The third P° level of four bosons on a centre of charge 18, by projecting the repulsion

Four identical spinless bosons of unit mass and charge −1 move around a fixed charge Z = 18. In the continuum and in atomic units, H = Σᵢ(pᵢ²/2 − 18/rᵢ) + Σᵢ<ⱼ 1/rᵢⱼ. The sector P° has L = 1 and odd parity, with multiplets at E₁ ≤ E₂ ≤ …. Enclose E₃.

Bounds and ranges are rounded outwards (lower ends down, upper ends up), with the blocks' levels rounded down. The shares kept and each step's gap come from the printed numbers.

Without repulsion the orbitals lie at −162/n², and P° begins with 1s³2p at −526.5; 1s³3p at −504; 1s³4p at −496.125; 1s³5p at −492.48. So E₃ ≥ −496.125. As Z → ∞ the third level becomes 1s³4p. The hydrogenic Slater integrals of 1s³4p, in units of Z, are F⁰ = 5/8 for 1s²; F⁰ = 120149/1953125, G¹ = 270144/48828125 for 1s4p.

For a projector P on pair functions, Cauchy–Schwarz gives 1/r₁₂ ≥ P(P r₁₂ P)⁻¹P (Bazley). With a single function this replaces ⟨1/r₁₂⟩ by 1/⟨r₁₂⟩. At Z = 18 the six pairs of 1s³4p P° are:
pair | number | ⟨1/r₁₂⟩ | ⟨r₁₂⟩ | share kept
1s² S | 3 | F⁰ = 11.25 | 0.1215 | 73%
1s4p P° | 3 | F⁰ + G¹/3 = 1.140 | 1.281 | 68%
Summed over pairs, that keeps 27.0 of a repulsion of 37.2.

Let P cover all pairs from 1s, 2p–4p, so that a boson outside this set feels no repulsion. Lower all omitted orbitals of each l to the first of them, written for instance ≥5p (Fox). This comparison Hamiltonian splits into blocks. The inner block, with all four in the set, has 21 states, starting at −490.585, −474.317 and −468.623. The others have infinitely degenerate levels. Here are the lowest few, one for each symmetry of the core, which is named by its largest component:
1s³ S + ≥5p: −461.158 − 162/25 ≥ −467.638
1s²2p P° + ≥2s: −348.781 − 162/4 ≥ −389.281
No such block undercuts −468.623, so E₃ ≥ −468.623.

Next we add hydrogenic shells or compact orbitals r^(l+j) exp(−36r), j = 0, 1, …, whose one-boson levels are also replaced by lower bounds. Compact (1,1) means one s and one p in all. At each step E₃ lies above the lesser of the two block columns, and below full CI in the same orbitals, all verified in interval arithmetic. Gaps are relative to 36.173, the best CI energy's rise above −496.125, and times leave out the integrals and the other moves.
step | added | states | inner block's third level | lowest other block | CI | gap | seconds | other moves tried, and their gaps
1 | 1s, 2p–4p | 21 | −468.623 | S + ≥5p at −467.638 | −457.865 | 30% | 0.06 | –
2 | compact (1,1) | 96 | −463.036 | S + ≥5p at −462.065 | −458.232 | 13% | 0.02 | 5p: 26%
3 | compact (2,2,1) | 495 | −461.641 | S + ≥5p at −460.710 | −458.707 | 8.1% | 0.1 | 5p: 10%
4 | 5p | 774 | −461.534 | S + ≥6p at −458.730 | −459.691 | 5.1% | 0.1 | compact (3,3,2,1): 6.2%; 3d: 8.1%
5 | compact (3,3,2,1) | 2766 | −461.078 | S + ≥6p at −458.334 | −459.835 | 3.4% | 0.7 | 6p: 4.8%; 3d: 5.1%
6 | compact (5,4,3,2) | 8446 | −460.850 | S + ≥6p at −458.155 | −459.896 | 2.6% | 2.0 | 6p: 3.2%; 3d: 3.4%
7 | compact (7,6,5,4,3) | 56662 | −460.587 | S + ≥6p at −457.970 | −459.952 | 1.8% | 10 | 6p: 2.4%; 3d: 2.6%
Thus −460.587 ≤ E₃ ≤ −459.952, from step 7.

These diagnostics are uncertified, and use unrounded values. The last CI state's repulsion of 35.0 comes mainly from the pair symmetries below. The fourth column is the share that the projection misses in each step's own CI state. The last is how far the third inner level, whichever state that then is, falls if this symmetry's repulsion is dropped.
symmetry | pairs | repulsion | missed at steps 1–7 | fall
S | 3.00 | 32.1 | 26%, 6.6%, 3.3%, 3.3%, 2.4%, 1.9%, 1.3% | 32.5
P° | 3.00 | 2.88 | 37%, 24%, 13%, 4.5%, 2.3%, 1.5%, 0.79% | 3.01
In all 0.44 is missed, 95% of it in S pairs, against a last gap of 0.635. Traces aside, the CI state (in brackets, the inner block's) has 3.000 (3.000) s and 1.000 (1.000) p bosons, and in unscreened orbitals it includes 73% (80%) 1s³4p, 21% (11%) 1s³5p, 4.8% (3.9%) 1s³3p and 0.59% (0.45%) 1s³2p.

The P° continuum starts at the lowest S level of three bosons, which a separate calculation puts in [−453.06, −453.05]. So E₃ is bound by 6.89 to 7.54. Step 7's other eigenvalues put E₁ in [−481.347, −480.822] and E₂ in [−465.979, −465.415]. With the inner block's next level in place of its third, the lower bound on E₄ first clears −459.952 at step 4, with −458.949, and reaches −458.112 at step 7, which proves E₄ − E₃ ≥ 1.840.

Beyond first order, Δ = E₃ + (49/32)Z² − 2.06508Z lies in [−1.634, −0.998]. Projection and CI at other charges give:
Z = 6 (1s, 2p–7p + 25 compact): E₃ in [−43.939, −43.827], Δ in [−1.205, −1.092]
Z = 10 (1s, 2p–5p + 25 compact): E₃ in [−133.803, −133.558], Δ in [−1.329, −1.083]